A Peierls distortion of the spinless t–V model on the chain at n = 1/2

Spinless fermions move on an infinite one-dimensional lattice with sites A and B in each cell. Each cell's bonds, with the far end's cell offset in brackets, are A–B, B–A(1). Each site has two bonds.

  H = Σ_bonds [−t T_ij + V q_i q_j],

with T_ij = c†_i c_j + h.c. and q_i = n_i − ½. Here t = 1 and V = −0.5. There are n = 1/2 fermions per site, or 1 per cell, and e is the ground-state energy per site. A static distortion multiplies t by 1 + u on A–B, and by 1 − u on B–A(1), at an elastic cost Ku² per site, with |u| ≤ 1. For which K does the minimum of Φ = e(u) + Ku² provably lie at u ≠ 0, and where?

Bounds on e, Φ and |u| are rounded outwards (lower ones down, upper ones up), and the limits on K down. Gaps come from the printed numbers.

Lower bounds come from Anderson's argument. In a symmetry-averaged state equivalent terms have equal means, so one cell of H has the same mean as any cluster operator h with the same total coefficient for each type of term. That mean is at least the lowest level of h over all particle numbers. All sites are equivalent. At u ≠ 0 only the symmetries that keep the distortion count, so some types split. The coefficients are optimized on the sites A0 B0 A1 B1 A2 B2, and then on A0 B0 A1 B1 A2 B2 A3 B3 A4 B4 A5 B5 A6, in 2 s a point. Sites are named by position, so B1 is site B of cell 1. Upper bounds are from matrix-product states of bond dimension up to 56. The gap between the two is given relative to the energy 0.5892 that the undistorted trial state gains over uncorrelated sites, filled at random. These have energy 0.

At u = 0, with sites numbered from 1 as listed, the coefficients on six sites round to
  h = −0.35(T_12 + T_56)/2 − 0.98(T_23 + T_45)/2 − 0.67 T_34 − 0.22(q_1 q_2 + q_5 q_6)/2 − 0.45(q_2 q_3 + q_4 q_5)/2 − 0.33 q_3 q_4.
With 0, 1, 2, … fermions the lowest levels are about −0.25, −0.94, −1.180, −1.228, −1.180, −0.94, −0.25. The proved minimum gives e ≥ −1.2284/2 = −0.6142.

At u = 0.5, the coefficients on six sites round to
  h = −0.15(T_12 + T_56)/2 − 1.35 T_34 − 0.5(T_23 + T_45)/2 + 0.11(q_1 q_2 + q_5 q_6)/2 − 0.61 q_3 q_4 − 0.5(q_2 q_3 + q_4 q_5)/2.
The levels are about −0.25, −1.23, −1.35, −1.431, −1.35, −1.23, −0.25. The proved minimum gives e ≥ −1.4307/2 ≥ −0.7154.

The table's other lower bounds, including all those on 13 sites, come from separate certificates that are not shown. Unless stated otherwise, what follows uses the better lower bound in each row.
u | lower bound, 6 sites | lower bound, 13 sites | upper bound | gap
0 | −0.6142 | −0.5938 | −0.5892 | 0.78%
0.1 | −0.6187 | −0.5997 | – | –
0.2 | −0.6319 | −0.6167 | −0.6153 | 0.24%
0.3 | −0.6531 | −0.6425 | −0.6420 | 0.085%
0.4 | −0.6813 | −0.6748 | −0.6746 | 0.034%
0.5 | −0.7154 | −0.7118 | −0.7117 | 0.017%
0.6 | −0.7541 | −0.7524 | −0.7523 | 0.017%
0.8 | −0.8418 | −0.8416 | −0.8415 | 0.017%
1 | −0.9386 | −0.9385 | – | –

The lattice distorts if some trial state has Φ below the lower bound at u = 0:
  u = 0.2: (−0.5938 + 0.6153)/0.2² proves it for K < 0.537
  u = 0.3: (−0.5938 + 0.6420)/0.3² proves it for K < 0.535
  u = 0.4: (−0.5938 + 0.6746)/0.4² proves it for K < 0.505
  u = 0.5: (−0.5938 + 0.7117)/0.5² proves it for K < 0.471
  u = 0.6: (−0.5938 + 0.7523)/0.6² proves it for K < 0.440
  u = 0.8: (−0.5938 + 0.8415)/0.8² proves it for K < 0.387
So u ≠ 0 for every K < 0.537. The bound from six sites would reach K < 0.390. If the trial energy at u = 0 were exact, the limit would be 0.652.

A symmetry reverses u, and e is concave in u since H is linear in it. So between grid points e lies above the chords of the lower bounds. At K = 0.43 the best trial state has Φ ≤ −0.6746 + 0.43 × 0.4² ≤ −0.6058.
range of u | slope of the chord | Φ is at least | verdict
0 to 0.1 | −0.059 | −0.5959 | excluded
0.1 to 0.2 | −0.17 | −0.5996 | excluded
0.2 to 0.3 | −0.258 | −0.6038 | excluded
0.3 to 0.4 | −0.323 | −0.6063 | possible
0.4 to 0.5 | −0.37 | −0.6064 | possible
0.5 to 0.6 | −0.406 | −0.6043 | excluded
0.6 to 0.8 | −0.446 | −0.5976 | excluded
0.8 to 1 | −0.4845 | −0.5664 | excluded
Solving for the crossings, and rounding outwards, leaves 0.34 ≤ |u| ≤ 0.47.

At K = 0.3, u = 0.8 gives Φ ≤ −0.6495, which leaves 0.68 ≤ |u| ≤ 0.83. At K = 0.9, u = 0 gives Φ ≤ −0.5892, which leaves |u| ≤ 0.14. At K = 3, u = 0 gives Φ ≤ −0.5892, which leaves |u| ≤ 0.06.